The dipole polarizability of a harmonic well with a repulsive 1/r² core, in three dimensions

One particle moves in the 3D continuum with H = −½∇² + V and V = 1/r² + r²/2. The positive function ψ = r exp(−r²/2) solves Hψ = Eψ with E = 5/2, and so is the ground state. For W = r cos θ, bound α = 2⟨Wψ|(H − E)⁻¹|Wψ⟩/⟨ψ|ψ⟩ from both sides, using only averages in ψ. Bounds are rounded outwards. Widths are taken from the printed bounds; other table entries, intermediate steps and diagnostics use unrounded values.

As an exception, percentages come from the printed numbers.

The density ψ² has ⟨r²⟩ = 5/2 and ⟨r⁴⟩ = 35/4. With u = rψ′/ψ, ⟨u²⟩ = 19/4, ⟨u²r²⟩ = 195/8 and ⟨u²r⁴⟩ = 2345/16, and by parts ⟨2urᵏ⟩ = −(k + 3)⟨rᵏ⟩. The angular factor Y = cos θ has mean square 1/3, and −r²∇²Y = 2Y.

For a trial response Fψ, the energy above E is ½⟨|∇F|²⟩, so Hylleraas's principle reads α ≥ ⟨4FW − |∇F|²⟩. With F = f(r)Y this is (1/3)⟨4fr − f′² − 2f²/r²⟩. The best multiple of r gives Kirkwood's α ≥ (1/3)×5²/3 = 25/9 ≈ 2.777. Adding r³ gives the matrix [3, 25/2; 25/2, 385/4] and source v = (5, 35/2), so f = 105r/53 − 4r³/53 and α ≥ (1/3)×(455/53) = 455/159 ≈ 2.8616.

From above, take any flow J that carries the induced charge, −∇·(ψ²J) = 2ψ²W. Then ⟨4FW − |∇F|²⟩ = ⟨|J|² − |J − ∇F|²⟩, so α ≤ ⟨|J|²⟩ (Thomson's principle), with no need for a gap. For J = aY r̂ + br∇Y, any a(r) fixes 2b = 2r² + ra′ + (2 + 2u)a, and α ≤ (1/3)⟨a² + 2b²⟩. A purely angular flow gives α ≤ (2/3)⟨r⁴⟩ = 35/6 ≈ 5.834. For a = c, the bound is (1/6)[35 − 2×15c + Bc²], with B = 4×(19/4) − 6 = 13. At c = 15/13 it is α ≤ 115/39 ≈ 2.949. Two terms have B = [13, 95/2; 95/2, 1015/4] and the source 3v, so a = 175/139 − 4r²/139 and α ≤ 1225/417 ≈ 2.9377.

With n terms on each side (powers 1, 3, 5, 7, … in f, and one lower in a):
n | ms | α ≥ | α ≤ | width/α
1 | 0.8 | 2.77 | 2.95 | 6.2%
2 | 2 | 2.861 | 2.938 | 2.6%
3 | 3 | 2.890 | 2.934 | 1.5%
4 | 5 | 2.904 | 2.932 | 0.96%
6 | 16 | 2.916 | 2.930 | 0.48%
8 | 29 | 2.9210 | 2.9293 | 0.28%
12 | 74 | 2.9247 | 2.9287 | 0.14%

Before rounding, the width is exactly ⟨|J − ∇F|²⟩. Kirkwood's value, 25/9, is 5.1% too low. Read backwards with the last row, Unsöld's α ≤ 2⟨W²⟩/Δ limits the gap Δ from E to this channel's spectrum to at most 0.5699.